Weighted clusters for the spin-1/2 Heisenberg model on a bond-depleted body-centred cubic lattice, J = (1, 1, 1, 1)

Spins 1/2 sit on an infinite body-centred cubic lattice with 3/8 of its bonds removed. Its 3D cell has four sites (A1, A2, B1, B2), and A2(1,0,0) is A2 shifted by (1,0,0) cells. Each cell's ten bonds form four symmetry classes:
class 1, J₁ = 1: A1–A2(1,0,0), A1–A2(1,−1,0) (making chains)
class 2, J₂ = 1: A1–A2, A1–A2(0,−1,0) (making chains)
class 3, J₃ = 1: B1–B2, B1–B2(−1,0,0) (making chains)
class 4, J₄ = 1: A1–B1, A1–B2(−1,0,1), A2–B1(0,1,1), A2–B2 (making chains)
H = Σ J Sᵢ·Sⱼ counts each bond once, with ħ = 1. Bound the ground-state energy per site, e.

Bounds are rounded outwards (lower ones down, upper ones up). Unless stated otherwise, gaps and percentages come from the printed numbers.

Let c₁, c₂, c₃, c₄ be the means of ⟨S·S⟩ over each class. Then e = 0.5 c₁ + 0.5 c₂ + 0.5 c₃ + c₄. Adding angular momenta shows 2c₃ + 2c₄ ≥ −3/2 on a four-arm star (B1, A1, B2, B2(−1,0,0), A2(0,−1,−1)) and 2c₁ + 2c₂ + 2c₄ ≥ −2 on a six-arm star (A1, A2, B1, A2(1,0,0), A2(0,−1,0), A2(1,−1,0), B2(−1,0,1)). Multiplying by 0.25 and 0.25 and summing gives e ≥ −0.8750.

Any state bounds e from above. These repeat a unit along the given cell vectors, perhaps with commuting or disjoint gates on top, so that interval arithmetic can evaluate them on the infinite lattice.
optimized unit | repeated by | e ≤
eight unentangled spins | (1,0,0) (1,−1,−2) (0,1,0) | −0.625 + 10⁻⁶
eight spins with 20 commuting gates exp(−iθSᶻSᶻ), one a bond, in local axes | (1,0,0) (1,−1,−2) (0,1,0) | −0.7599
one 16-site cluster | (2,0,0) (2,−1,−2) (0,1,0) | −0.7112
one 16-site cluster joined by four 4-site gates | (1,1,0) (1,−1,0) (1,−1,−2) | −0.7521

For Anderson's cluster bound, spread one cell's total couplings, 2 for c₁, 2 for c₂, 2 for c₃ and 4 for c₄, over the matching terms in a cluster, to make an operator W. Averaged over its symmetry copies, ⟨W⟩ = 4e in the ground state, so e ≥ λ/4 for its lowest eigenvalue λ. The weights can be tuned, and other terms added with weights that cancel over equivalent places, since neither changes that average. These are six of 48 clusters tried with tuned weights, each the best trade-off of bound and simplicity in its size range, except V, picked as a weaker contrast:
I, a class-4 bond with five of its eight neighbours: A1, B1, A2, B2, A2(0,−1,0), A2(1,−1,0), A2(1,0,0)
II, a class-4 bond with seven of its eight neighbours: A1, B1, A2, B2, A2(0,−1,0), A2(1,−1,0), A2(1,0,0), B2(−1,0,0), B2(−1,0,1)
III, a class-4 bond with its eight neighbours and one further site: A1, B1, A2, B2, A2(0,−1,0), A2(1,−1,0), A2(1,0,0), B2(−1,0,0), B2(−1,0,1), A2(0,−1,−1), A1(0,0,−1)
IV, a class-4 bond with its eight neighbours and three further sites: A1, B1, A2, B2, A2(0,−1,0), A2(1,−1,0), A2(1,0,0), B2(−1,0,0), B2(−1,0,1), A2(0,−1,−1), A1(−1,0,0), A1(0,0,−1), B1(−1,0,0)
V, a square with eight of its 16 neighbours and one further site: A1, A2, A1(−1,0,0), A2(0,−1,0), A2(−1,0,0), A2(−1,−1,0), A1(−2,0,0), B1, B2(−1,0,1), B2, B1(0,0,1), A1(−1,1,0), A1(−1,−1,0)
VI, a class-4 bond with its eight neighbours and four further sites: A1, B1, A2, B2, A2(0,−1,0), A2(1,−1,0), A2(1,0,0), B2(−1,0,0), B2(−1,0,1), A2(0,−1,−1), A1(−1,0,0), A1(0,0,−1), B1(−1,0,0), B1(0,0,1)

The table has certified lower bounds on e, with the number of free weights in brackets. The gap is from a row's best bound to the best trial state's energy, relative to that energy's magnitude, 0.7599.
cluster | sites | bonds by class | equal weights | tuned weights | added pair terms | added four-site terms | gap | seconds
I | 7 | 2+2+1+2 | −1.0094 | −0.9923 (3) | −0.9832 (7) | −0.9828 (13) | 29% | 0.1
II | 9 | 2+2+2+3 | −0.9442 | −0.8830 (5) | −0.8731 (15) | −0.8731 (63) | 15% | 0.6
III | 11 | 2+3+2+5 | −0.9542 | −0.8610 (8) | −0.8462 (23) | not run | 11% | 1
IV | 13 | 4+3+3+6 | −0.9371 | −0.8544 (12) | −0.8340 (40) | not run | 9.8% | 16
V | 13 | 6+6+2+4 | −1.0250 | −0.9788 (5) | −0.9735 (12) | not run | 28% | 1
VI | 14 | 4+3+4+7 | −0.9504 | −0.8537 (14) | −0.8338 (48) | not run | 9.7% | 13
On VI, tuned weights close 51% of the gap from −0.9504 and added pair terms 10%. The 11 sites of III beat the 13 of V by 0.1273.

Number the sites of IV from 1 to 13. Each row's terms share its weight evenly.
for | terms | equal weight | mean in a ground state of that W | tuned weight
c₁ | 1–6 | 0.5 | −0.304 | 0.99
c₁ | 1–7 | 0.5 | −0.304 | 0.99
c₁ | 3–11 | 0.5 | −0.295 | 0.02
c₁ | 5–11 | 0.5 | −0.392 | 0
c₂ | 1–3 | 2/3 | −0.282 | 0.98
c₂ | 1–5 | 2/3 | −0.348 | 0.98
c₂ | 10–12 | 2/3 | −0.545 | 0.04
c₃ | 2–4 | 2/3 | −0.359 | 0.79
c₃ | 2–8 | 2/3 | −0.357 | 0.98
c₃ | 8–13 | 2/3 | −0.397 | 0.23
c₄ | 1–2 | 2/3 | −0.246 | 1.92
c₄ | 1–9 | 2/3 | −0.374 | 1.14
c₄ | 2–10 | 2/3 | −0.372 | 0.65
c₄ | 3–4 | 2/3 | −0.517 | 0.09
c₄ | 8–12 | 2/3 | −0.392 | 0.19
c₄ | 11–13 | 2/3 | −0.462 | 0.01
Equal weights let c₄ be −0.517 on 3–4 but −0.246 on the equivalent 1–2. Tuning gives these two terms the weights 0.090 and 1.9, and both means become −0.346 in a mixture of the tuned W's lowest states. For total Sᶻ = 1/2, 3/2, 5/2, 7/2, 9/2, W's lowest levels are −3.4175, −3.4175, −3.4019, −3.2076, −2.8681, and no other sector goes below the least of them. With these rounded weights, interval Cholesky factorization proves W ≥ −3.4176, so e ≥ −0.8544.

That optimum still tells apart operators that the lattice makes equivalent. Added terms equalize the sets (a), (b) and (c) in turn, each the best of up to four tried, using twelve of the 28 further free weights.
set | added terms | mean just before its turn | weight
(a) | S·S on 1–4 | 0.242 | 0.54
(a) | S·S on 2–3 | 0.222 | 0.56
(a) | S·S on 2–12 | 0.207 | −2
(a) | S·S on 5–9 | 0.249 | 0.52
(a) | S·S on 8–10 | 0.238 | 0.42
(a) | S·S on 8–11 | 0.225 | −0.04
(b) | S·S on 2–11 | −0.213 | 0.34
(b) | S·S on 3–8 | −0.254 | 0.04
(b) | S·S on 4–7 | −0.264 | −0.04
(b) | S·S on 4–12 | −0.362 | −0.33
(b) | S·S on 9–11 | −0.292 | −0.04
(b) | S·S on 10–13 | −0.203 | 0.03
(c) | S·S on 1–12 | −0.220 | 0.16
(c) | S·S on 3–10 | −0.245 | −0.01
(c) | S·S on 11–12 | −0.338 | −0.15
The 16 earlier weights are now 1, 1.02, 0.01, −0.03, 1.09, 1.05, −0.14, 1.02, 0.91, 0.07, 2.1, 1.15, 0.74, 0.13, −0.11, −0.01. With this rounding, W ≥ −3.3563, so e ≥ −0.8391, a gain of 0.0153. With unrounded weights, the three steps bring 37%, 48% and 15% of the gain. The table's −0.8340 comes from a separate certificate, with all 40 free weights tuned to seven decimals.

The best lower bound is the table's entry for VI with added pair terms, whose certificate isn't printed. So −0.8338 ≤ e ≤ −0.7599, which is 0.1349 to 0.2088 below the unentangled state's −0.625. Quantum Monte Carlo on 1152 sites at temperature 1/40 gives an uncertified −0.7755 ± 0.0001, 79% of the way from the lower bound to the upper.
uncertified mean | optimum of cluster VI | best trial state | difference × coefficient in e
c₁ | −0.3215 | −0.2875 | 0.0170
c₂ | −0.3153 | −0.2875 | 0.0139
c₃ | −0.3645 | −0.3358 | 0.0144
c₄ | −0.3330 | −0.3045 | 0.0285
The last column adds up to 0.0738, which differs from cluster VI's gap of 0.0739 owing to rounding.

Retuning cluster IV, without added terms, at other values of J₂ gives these bounds, beside its uncertified means:
J₂ | e ≥ | c₁ | c₂ | c₃ | c₄
0.25 | −0.7541 | −0.36 | −0.21 | −0.36 | −0.37
0.5 | −0.7829 | −0.35 | −0.25 | −0.37 | −0.36
0.75 | −0.8166 | −0.33 | −0.29 | −0.37 | −0.36
1.25 | −0.8956 | −0.30 | −0.34 | −0.39 | −0.34
1.5 | −0.9396 | −0.29 | −0.36 | −0.39 | −0.33
2 | −1.0342 | −0.27 | −0.39 | −0.41 | −0.30
Used as a trial state at another J₂, the original ground state has energy e + (0.5 c₂)(J₂ − 1), which can't be below that row's bound. Since e ≤ −0.7599, J₂ = 2 gives c₂ ≥ (−1.0342 + 0.7599)/0.5 ≥ −0.549 and J₂ = 0.25 gives c₂ ≤ (−0.7541 + 0.7599)/(−0.375) ≤ −0.015.